A random-field ferromagnet on the triangular lattice, repeating every 16 sites

The infinite triangular lattice consists of the integer points (x, y), with metric R² = x² + xy + y². Spins σ = ±1 have H = −Σ J σσ′ − Σ η σ, with bonds on the pairs at R² = 1. The couplings have periods (4,0) and (0,4). Counting x from 0 along each row, the rows y = 0 to 3 of a cell are abcd, efgh, ijkl, mnop. Two letters name a bond, which may cross into the next cell. Unless listed, J = 1 and η = 0.

Sample 1: η = −1 on a; η = −3 on g; η = 4 on b, o; η = 5 on f; η = −6 on j; η = 6 on h.
Sample 2: η = −1 on n; η = 1 on j; η = −2 on p; η = 2 on m, o; η = −3 on a; η = 3 on b, g; η = −4 on d; η = 5 on h, k; η = 6 on i.
Sample 3: η = −1 on i, m; η = 1 on h; η = −2 on l, o; η = −3 on b, e; η = 3 on d; η = 4 on n; η = −5 on f; η = 5 on g; η = −6 on a, c.
Sample 4: η = −1 on a; η = 1 on p; η = 2 on j; η = −3 on k; η = 3 on f, h; η = −4 on d, l, o; η = 4 on m; η = −5 on g, n; η = −6 on i; η = 6 on b.

Bound each sample's ground-state energy per cell, E₀, over all configurations of the infinite lattice.

Per cell, E = −S + 2W, where S is the sum of the strengths |J| and |η|, and W is that sum over the broken (positive) terms. A path of bonds between opposite fields, written [a…b], must break a bond or an end's field. If such paths are weighted so that those through each term add to at most its strength, their total weight is at most W. Those tried here repeat no letter and have at most 6 terms.

Sample 1 has S = 77. Its shortest candidates have 3 terms ([ab], [ah], [fg], [fj], [gh]), and the best weights give W ≥ 4. Breaking fg, fj, gh, a in every cell (a single letter is a field) would pay for these, but gives [bnj] no break. Allowing up to 4, 5 terms (29, 138 candidates) gives 9, 10.
The certificate puts weight 1 on [ah], [fj], [fg], [gh], [fij], [gkh], [jno], [jko], [bamj], [hdgj]. So E₀ ≥ −77 + 2·10 = −57.
Setting σ = +1 on the whole cell breaks a, g, j, so W = 10 and E₀ = −57. The shortest paths proved 40% of W.

Sample 2 has S = 85. Its shortest candidates have 3 terms ([ab], [ah], [am], [bn], [dg], [dh], [dm], [ip], [jn], [kn], [mn], [mp], [no], [op]), and the best weights give W ≥ 9. Breaking ab, ah, dg, dh, m, n, p in every cell would pay for these, but gives [aei] no break. Allowing up to 4 terms (78 candidates) gives 10.
The certificate puts weight 1 on [am], [ah], [ab], [dh], [dm], [dg], [ip], [no], [op], [dcg]. So E₀ ≥ −85 + 2·10 = −65.
Setting σ = +1 on the whole cell breaks a, d, n, p, so W = 10 and E₀ = −65. The shortest paths proved 90% of W.

Sample 3 has S = 90. Its shortest candidates have 3 terms ([ad], [ah], [an], [bn], [cd], [cg], [dm], [eh], [fg], [hl], [mn], [no]), and the best weights give W ≥ 9. Breaking ad, an, bn, cd, cg, fg, no, h, m in every cell would pay for these, but gives [amd] no break. Allowing up to 4 terms (84 candidates) gives 13.
The certificate puts weight 1 on [an], [ad], [bn], [cg], [cd], [fg], [hl], [mn], [no], [ahg], [dpi], [fjg], [gko]. So E₀ ≥ −90 + 2·13 = −64.
Setting σ = −1 on the whole cell breaks d, g, h, n, so W = 13 and E₀ = −64. The shortest paths proved 69% of W.

Sample 4 has S = 99. Its shortest candidates have 3 terms ([ab], [ah], [am], [bn], [bo], [dh], [dm], [dp], [fg], [fi], [gh], [gj], [hk], [hl], [ij], [im], [ip], [jk], [jn], [lp], [mn], [op]), and the best weights give W ≥ 14. Breaking bn, bo, dm, fg, fi, im, mn, a, h, j, p in every cell would pay for these, but gives [bei] no break. Allowing up to 4 terms (118 candidates) gives 19.
The certificate puts weight 1 on [ab], [bn], [bo], [dh], [dp], [dm], [fg], [gj], [hl], [hk], [im], [jk], [mn], [bfi], [bei], [bcg], [fjn], [fel], [ijm]. So E₀ ≥ −99 + 2·19 = −61.
Setting σ = −1 on the whole cell breaks b, f, h, j, m, p, so W = 19 and E₀ = −61. The shortest paths proved 74% of W.

All this took 0.2 s, with the cell's paths already listed.